Six pairs in 12 random-matrix levels, with repulsive pairing

A grain has 12 twofold levels at ε₁, …, ε₁₂ = 0, 1.1, 2, 2.5, 3.8, 4.2, 5.5, 6, 7.8, 9.9, 10.3, 11. With b_i† creating a pair in level i and n_i = b_i†b_i = 0 or 1, H = Σ 2ε_i n_i − Σ G_ij b_i†b_j, where G_ij = −3 for all i and j. Bound the lowest energy E of 12 electrons that are all paired (924 states).

After allowing for any numerical error, bounds are rounded outwards (lower ones down, upper ones up). Gaps come from the printed numbers.

The best single filling of six levels gives E ≤ 27.2 + 18 = 45.2. Second-order perturbation theory lowers that by 3²/2.6 + 3²/3.4 + 3²/3.6 + 3²/4.4 + … (36 terms) ≈ 34.934, to 10.266, which the bounds below show to be under E. ⟨H⟩ is linear in the positive matrix P_ij = ⟨b_i†b_j⟩ of trace 6, and a single pair's energies are ≥ 0.48, 2.69, 4.40, 5.94, …, so E ≥ 6·0.48 = 2.88. Yang's cap of 6·7/12 = 7/2 on P's eigenvalues gives E ≥ (7/2)·0.48 + (5/2)·2.69 ≥ 8.40.

Projected BCS gives E ≤ 37.166 and diagonalization gives E ≤ 36.116, a gain of 9.084 on the single filling, and gaps are shares of that. Minimizing ⟨H⟩ under more and more conditions that every state obeys (⪰ 0 marks a Gram matrix) gives lower bounds:
(1) P ⪰ 0, ⟨n_i⟩ ≤ 1 and Σ⟨n_i⟩ = 6 (78 moments, 30 ms): E ≥ 27.199, gap 98%. This optimum has |P(5,6)| = 0.30, above √((1 − ⟨n₅⟩)(1 − ⟨n₆⟩)) = √((1 − 1.00)(1 − 1.00)), which (2) forbids.
(2) Holes, ⟨b_i b_j†⟩ ⪰ 0 (78 moments, 30 ms): E ≥ 35.893, gap 2.5%.
(3) Positive density matrices for all 66 sets of two levels (144 moments, 0.2 s): E ≥ 35.893, no gain to these digits.
(4) ⟨n_i n_j⟩ ⪰ 0 and Σ_j ⟨n_i n_j⟩ = 6⟨n_i⟩ (144 moments, 0.2 s): E ≥ 35.916, gap 2.2%. This optimum violates (5), with the eigenvalue −0.0020 at k = 6.
(5) The 24 matrices ⟨m b_i†b_j + (1 − m) b_j b_i†⟩ ⪰ 0, with m = n_k or 1 − n_k and i, j ≠ k (144 moments, 0.3 s): E ≥ 35.916, no gain to these digits.
(6) Both halves of (5) separately, with Σ_(k≠i,j) ⟨n_k b_i†b_j⟩ = 5 P_ij for i ≠ j (804 moments, 0.6 s): E ≥ 36.015, gap 1.1%.
At (5), dropping (2) gives 35.340, (3) gives 35.893 and (4) gives 35.893.

Some of the moments at some of these optima (uncertified), beside the trial states':
optimum | (1) | (2) | (4) | (6) | projected BCS | diagonalization
⟨n₁⟩ | 1.00 | 0.97 | 0.97 | 0.97 | 0.98 | 0.97
⟨n₃⟩ | 1.00 | 0.95 | 0.95 | 0.95 | 0.97 | 0.95
⟨n₄⟩ | 1.00 | 0.94 | 0.95 | 0.95 | 0.96 | 0.95
⟨n₅⟩ | 1.00 | 0.92 | 0.91 | 0.92 | 0.95 | 0.92
⟨n₆⟩ | 1.00 | 0.90 | 0.89 | 0.90 | 0.95 | 0.90
⟨n₇⟩ | 0.00 | 0.10 | 0.12 | 0.11 | 0.06 | 0.11
⟨n₈⟩ | 0.00 | 0.09 | 0.09 | 0.09 | 0.05 | 0.09
⟨n₉⟩ | 0.00 | 0.06 | 0.05 | 0.06 | 0.04 | 0.05
⟨n₁₀⟩ | 0.00 | 0.04 | 0.04 | 0.04 | 0.03 | 0.04
⟨n₁₂⟩ | 0.00 | 0.03 | 0.03 | 0.03 | 0.02 | 0.03
P(6,1) | −0.20 | 0.05 | 0.05 | 0.05 | 0.03 | 0.04
P(6,5) | −0.30 | 0.09 | 0.10 | 0.09 | 0.05 | 0.07
P(6,7) | 0.00 | −0.21 | −0.24 | −0.22 | −0.11 | −0.20
P(6,8) | 0.00 | −0.18 | −0.19 | −0.18 | −0.11 | −0.16
P(6,12) | 0.00 | −0.08 | −0.07 | −0.06 | −0.07 | −0.07
P's top eigenvalue | 1.30 | 1.56 | 1.54 | 1.51 | 1.33 | 1.48

In all, E is 36.015 to 36.116, with the lower bound from step (6), whose own certificate isn't printed. Other sectors are bounded by separate runs of step (6) and of the trial states. A single electron added to level 7 blocks it and brings ε = 5.5, for an energy of 42.996 to 43.073, while 6 pairs have 36.015 to 36.116 and 7 have 50.388 to 50.469. The first minus the mean of the other two, an odd–even difference, is −0.297 to −0.128, so this odd state lies below the paired states' mean.